The transverse-field Ising model on a 6-site fragment of the square lattice, at Γ = 0.5

With Pauli matrices on 6 sites, H = C − Γ Σ Xᵢ and C = Σ J ZᵢZⱼ over 6 bonds:
J = 2 on 2–3
J = 1 on 5–6
J = −1 on 1–2, 2–5, 3–4, 3–6
Bound the lowest energy E₀.

Bounds are rounded outwards (lower ones down, upper ones up), and the values g(b) are rounded down before they are summed. Errors come from the printed bounds.

C is least, −7, in 2 configurations, such as {1,2,5} down. So −7 − 6×0.5 = −10 ≤ E₀ ≤ −7. Give each site half of its bonds' energy, of size at most ½Σ|J|. Xᵢ anticommutes with that, so E₀ ≥ −2×√(0.5² + 0.5²) − 2×√(0.5² + 1²) − 2×√(0.5² + 2²) ≥ −7.774.

No off-diagonal element is positive, so E₀ ≥ min Hψ/ψ over configurations, for any ψ > 0 (Barta). Take ψ = r^(C/2) with r = 0.57. If flipping site i raises C by 2bᵢ, then Hψ/ψ = Σ g(bᵢ) with g(b) = −b/2 − 0.5×0.57ᵇ, which is at least −2.053 at b = 4, −1.163 at 2, −0.785 at 1, −0.5 at 0, −0.378 at −1, −0.539 at −2, −2.737 at −4. The worst configuration at each value of C:
C | configurations | down spins of the worst | Hψ/ψ
−7 | 2 | {1,2,5} | 2g(4) + 2g(2) + 2g(1) ≥ −8.002
−5 | 4 | {2,5} | g(4) + 3g(2) + g(1) + g(−1) ≥ −6.705
−3 | 8 | {1,2} | g(4) + g(2) + 2g(1) + g(0) + g(−2) ≥ −5.825
−1 | 18 | {2} | g(4) + g(1) + 2g(0) + g(−1) + g(−2) ≥ −4.755
1 | 18 | {1,5} | g(2) + g(1) + 2g(0) + g(−1) + g(−4) ≥ −6.063
3 | 8 | {2,3,5} | g(2) + g(0) + 2g(−1) + g(−2) + g(−4) ≥ −5.695
5 | 4 | {1,2,3} | g(1) + g(−1) + 3g(−2) + g(−4) ≥ −5.517
7 | 2 | {2,3} | 2g(−1) + 2g(−2) + 2g(−4) ≥ −7.308
So Barta's bound is E₀ ≥ −8.002.

The eigenvector certifies −7.42924 ≤ E₀ ≤ −7.42923. It has mean X ≈ 0.28, and weight ≈ 0.86 on the 2 minima of C. Optimized Barta and Rayleigh bounds, with sizes counted after symmetry, and errors from that upper end relative to the 0.42923 that it gains below −7:
  log ψ ∝ C (1 parameter): −7.978 (128%) and −7.340 (21%)
  a weight per bond (4 parameters): −7.682 (59%) and −7.367 (14%)
  + ZᵢZⱼ at distance 2 (7 parameters): −7.483 (13%) and −7.406 (5.4%)
  + all ZᵢZⱼ (9 parameters): −7.461 (7.4%) and −7.412 (4.0%)
  + any function of each bᵢ (10 parameters): −7.445 (3.7%) and −7.4225 (1.6%)
Minimizing ⟨H⟩ subject only to ⟨O†O⟩ ≥ 0 needs no enumeration. It gives −7.502 (17%; 30 moments) with O spanned by 1 and single Paulis, −7.502 (17%; 46 moments) with bond ZZ too and −7.4321 (0.67%; 158 moments) with all bond strings.

The two simple lower bounds at other fields, each retuned:
Γ | anticommutation ≥ | r | Barta ≥ | E₀ ≤
0.25 | −7.22 | 0.47 | −7.37 | −7.10
1 | −9.54 | 0.68 | −9.72 | −8.69
3 | −19.62 | 0.8526 | −19.65 | −18.78
10 | −60.53 | 0.9514 | −60.53 | −60.22